How low can the lattice energy of rigid-ion AgVO₃ be, over all crystal structures?

Ions are modelled as classical hard spheres with central point charges: Ag⁺ of radius 1.15 Å, V⁵⁺ of radius 0.45 Å and O²⁻ of radius 1.4 Å. Two ions that don't overlap have the energy Z_i Z_j/r, with r in Å, so the unit is e²/(4πε₀ Å), about 14.4 eV. The radii only define a model, which needn't reproduce a real compound. Bound E₀, the infimum of the Ewald energy per formula unit over all periodic arrangements with the composition AgVO₃, at any density and with any cell.

Bounds are rounded outwards (lower ones down, upper ones up). Gaps come from the printed bounds.

Onsager spreads each charge over its ion's surface. By Newton's theorem no pair energy changes, and the total with the self-energies Z²/(2R) is a nonnegative field energy. So E₀ ≥ −(1/1.15 + 25/0.45 + 12/1.4)/2 ≈ −(0.8696 + 55.5556 + 8.5714)/2 ≥ −32.5. Shells of like sign may overlap, since that only lowers their repulsion. So the cations' shells can grow by δ if the anions' shrink by δ. The best δ solves 1/(1.15 + δ)² + 25/(0.45 + δ)² = 12/(1.4 − δ)², and δ = 0.65 gives E₀ ≥ −(1/1.8 + 25/1.1 + 12/0.75)/2 ≈ −(0.5556 + 22.7273 + 16)/2 ≥ −19.65.

The contact distances are Ag–Ag 2.3, Ag–V 1.6, Ag–O 2.55, V–V 0.9, V–O 1.85, O–O 2.8, and the radius ratios are 0.82 and 0.32. Each structure type (or its antitype) below has its free parameters tuned within a range and is shrunk until ions touch. Only the nearest shells are listed.
type | O around Ag | O around V | touching, to 0.5% | volume (Å³) | E, at most
tilted perovskite (c/a = 2.47) | 3 at 2.55, 6 at 2.80 | 6 at 1.98, 12 at 4.25–4.27 | Ag–O, O–O | 60.9 | −14.79
cubic perovskite | 12 at 2.80, 24 at 4.85 | 6 at 1.98, 24 at 4.43 | O–O | 62.1 | −14.78
ilmenite (c/a = 3.5) | 6 at 2.55–2.56, 6 at 3.86 | 3 at 1.85, 3 at 2.24 | Ag–O, V–O, O–O | 68.5 | −14.10
BaNiO₃ (c/a = 0.7) | 6 at 3.23, 6 at 3.35 | 6 at 1.99, 6 at 3.86 | O–O | 89.8 | −13.14
The first is R-3c (hexagonal axes) with a = 5.547 and c/a = 2.473, Ag at (0, 0, 1/4), V at (0, 0, 0), O at (0.46, 0, 1/4).
The tilted perovskite type lies 4.86 above the better smearing bound. No shells overlap in it, so all of that is field energy.

More generally, replace each pair energy by a smooth h_ij(r) that is no larger beyond contact. If the matrix of Fourier transforms ĥ_ij(k) is positive semidefinite, the sum of h over all pairs and self-pairs is a sum of squares over k, so E₀ ≥ −[h_AgAg(0) + h_VV(0) + 3h_OO(0)]/2. A semidefinite program takes h_ij as a Gaussian-smoothed pair energy plus a polynomial in r² times a Gaussian, and interval arithmetic verifies it. Its dual is the relaxed optimum, a set of neighbour shells (uncertified, and counted only above 0.02 neighbours) that no crystal need have. Gaps are relative to the best lattice energy found.
method | O touching Ag | O touching V | h_AgAg(0), h_VV(0), h_OO(0) | lower bound | gap | seconds (per Gaussian width)
ionic radii | – | – | 0.870, 55.556, 2.857 | −32.5 | 120% | –
shifted radii | – | – | 0.556, 22.727, 5.333 | −19.65 | 33% | –
degree 3 | 0 | 7.08 | 0.477, 15.923, 5.455 | −16.39 | 11% | 0.9
degree 7 | 1.2 | 6.45 | 0.451, 16.344, 5.062 | −16.00 | 8.2% | 1.3
degree 15 | 1.2 | 6.39 | 0.448, 16.308, 5.054 | −15.96 | 7.9% | 2.2
degree 23 | 1.2 | 6.39 | 0.448, 16.310, 5.053 | −15.96 | 7.9% | 5.1
So −15.96 ≤ E₀ ≤ −14.79.

nearest shells | relaxed optimum | tilted perovskite type
Ag around Ag | 4.2 at 5.82, 5.58 at 7.15 | 6 at 3.93, 12 at 5.55–5.58
V around Ag | 1.5 at 4.16, 0.86 at 6.39 | 8 at 3.40–3.43, 24 at 6.51–6.55
O around Ag | 1.2 at 2.55, 3.52 at 4.49 | 3 at 2.55, 6 at 2.80
V around V | 8.96 at 3.48, 5.36 at 4.28 | 6 at 3.93, 12 at 5.55–5.58
O around V | 6.39 at 1.85, 25.1 at 3.79 | 6 at 1.98, 12 at 4.25–4.27
O around O | 12.4 at 2.80, 12.4 at 4.26 | 8 at 2.80, 2 at 3.64
Without the hard cores between like charges, the bound falls to −17.60, and the optimum has O–O pairs at 2.01.